Consistent marginals for the spin-1 XXZ two-leg ladder

Each cell n ∈ ℤ has spins aₙ and bₙ of length 1 (ħ = 1), and

H = Σₙ [aˣₙaˣₙ₊₁ + aʸₙaʸₙ₊₁ + bˣₙbˣₙ₊₁ + bʸₙbʸₙ₊₁ + 1.5 (aᶻₙaᶻₙ₊₁ + bᶻₙbᶻₙ₊₁) + 0.75 (aˣₙbˣₙ + aʸₙbʸₙ) + 1.125 aᶻₙbᶻₙ].

Bound the ground-state energy per cell, e, by requiring a cluster's density matrix to look translation invariant.

Gaps and percentages come from the printed, rounded numbers, unless stated otherwise.

On the consecutive sites a₁, b₁, a₂, b₂, a₃ (written a₁…a₃), sharing each term equally among its copies gives

K = (1/2) (aˣ₁aˣ₂ + aʸ₁aʸ₂ + aˣ₂aˣ₃ + aʸ₂aʸ₃) + bˣ₁bˣ₂ + bʸ₁bʸ₂ + (3/4) (aᶻ₁aᶻ₂ + aᶻ₂aᶻ₃) + (3/2) bᶻ₁bᶻ₂ + (3/8) (aˣ₁bˣ₁ + aʸ₁bʸ₁ + aˣ₂bˣ₂ + aʸ₂bʸ₂) + (9/16) (aᶻ₁bᶻ₁ + aᶻ₂bᶻ₂),

whose translates add up to H. The lowest sectors of K begin at −4.518 for total Sᶻ = 0 (51 states), −4.87423 for ±1 (45) and −3.357 for ±2 (30). So e ≥ −4.8743 (bounds are verified and rounded outwards). Averaged over translations, the true state has the same reduced density matrix (marginal) on a₁b₁a₂ and a₂b₂a₃, and minimizing ⟨K⟩ under that condition raises the bound to −4.7936. To see what matters, each row below requires one more operator to have the same mean on all its copies in the cluster. Each was picked for its gain and simplicity, from up to 13 tried at that step. Any last rows that gained almost nothing are left out.

operator | copies' means in the previous optimal density matrix | e ≥ | part of the full gain so far | lost if only this row is dropped (from unrounded values)
bˣₙaˣₙ₊₁ + bʸₙaʸₙ₊₁ | 0.20, 0.11 | −4.8267 | 59% | 32%
(aᶻₙ)² | 0.919, 0.863, 0.886 | −4.8114 | 78% | 17%
aˣₙbˣₙ + aʸₙbʸₙ | −0.37, −0.25 | −4.80281 | 89% | 10%
aᶻₙbᶻₙ | −0.709, −0.684 | −4.7993 | 93% | 4%
bᶻₙaᶻₙ₊₁ | 0.682, 0.667 | −4.7981 | 94% | 2%
(bᶻₙ)² | 0.825, 0.830 | −4.7976 | 95% | 0.6%

The multipliers of these conditions add terms that cancel between translates. Rounded, they give the certificate

K′ = 0.5 (aˣ₁aˣ₂ + aʸ₁aʸ₂) + 0.5 (aˣ₂aˣ₃ + aʸ₂aʸ₃) + bˣ₁bˣ₂ + bʸ₁bʸ₂ + 0.75 aᶻ₁aᶻ₂ + 0.75 aᶻ₂aᶻ₃ + 1.5 bᶻ₁bᶻ₂ + 0.25 (aˣ₁bˣ₁ + aʸ₁bʸ₁) + 0.5 (aˣ₂bˣ₂ + aʸ₂bʸ₂) + 0.25 aᶻ₁bᶻ₁ + 0.875 aᶻ₂bᶻ₂ + 0.75 (bˣ₁aˣ₂ + bʸ₁aʸ₂) − 0.75 (bˣ₂aˣ₃ + bʸ₂aʸ₃) + 0.5 (aᶻ₁)² − 0.75 (aᶻ₂)² + 0.25 (aᶻ₃)² + 0.25 bᶻ₁aᶻ₂ − 0.25 bᶻ₂aᶻ₃ − 0.25 (bᶻ₁)² + 0.25 (bᶻ₂)².

The lowest sectors of K′ begin at −4.780 for total Sᶻ = 0, −4.798502 for ±1 and −3.651 for ±2. So e ≥ −4.79851. The last row's −4.7976 uses the multipliers before rounding, and the full −4.7936 uses all the conditions, in separate certificates.

Matrix-product states of bond dimension χ give e ≤ −4.352 (χ = 2), −4.516 (χ = 4), −4.521 (χ = 8) and −4.522 (χ = 16 to 32). The best product state found has −4.125, so the correlation energy is about 0.397. The table's three lower bounds impose no condition, equal means for the terms of H, and equal marginals. The gap from the third to −4.522 is given relative to the correlation energy.

best cluster tried of each length | states | no condition | terms of H | marginals | gap | time
a₁…b₂ | 81 | −5.230 | −5.230 | −5.230 | 178% | 0.3 s
a₁…a₃ | 243 | −4.8743 | −4.844 | −4.7936 | 68% | 0.2 s
b₁…a₄ | 729 | −4.687 | −4.669 | −4.554 | 8.1% | 1 s

Hence −4.554 ≤ e ≤ −4.522. The lower bound comes from the marginals on b₁…a₄, by a separate certificate that is not printed. On b₁…a₄, operators outside H close 78% of the gap left at −4.669.

uncertified mean (a selection) | optimum on 5 spins | on 6 | trial state
aˣₙaˣₙ₊₁ + aʸₙaʸₙ₊₁ | −0.497 | −0.396 | −0.329
bˣₙbˣₙ₊₁ + bʸₙbʸₙ₊₁ | −0.848 | −0.396 | −0.329
aᶻₙaᶻₙ₊₁ | −0.833 | −0.860 | −0.893
bᶻₙbᶻₙ₊₁ | −0.808 | −0.860 | −0.893
aˣₙbˣₙ + aʸₙbʸₙ | −0.272 | −0.312 | −0.258
aᶻₙbᶻₙ | −0.696 | −0.843 | −0.882
bˣₙaˣₙ₊₁ + bʸₙaʸₙ₊₁ | 0.184 | 0.123 | 0.086
(aᶻₙ)² | 0.893 | 0.914 | 0.935

The optimum has entropy 1.25 bits on a₁…a₃ but 2.31 on a₁b₁a₂, a drop that no translation-invariant state can have. On b₁…a₄ the drop is 0.21 bits.

With coefficient g on O = aᶻₙbᶻₙ, equal marginals within b₁…a₄ and freshly optimized trial states with χ ≤ 16 give:

g | e ≥ | e ≤ | product state | gap | ⟨O⟩ at the optimum | in the trial state
0.28125 | −3.941 | −3.821 | −3.281 | 22% | −0.512 | −0.750
0.5625 | −4.113 | −4.042 | −3.562 | 15% | −0.696 | −0.817
1.125 | −4.554 | −4.522 | −4.125 | 8.1% | −0.843 | −0.882
1.6875 | −5.046 | −5.029 | −4.687 | 5.0% | −0.900 | −0.916
2.25 | −5.5607 | −5.5509 | −5.2500 | 3.3% | −0.928 | −0.936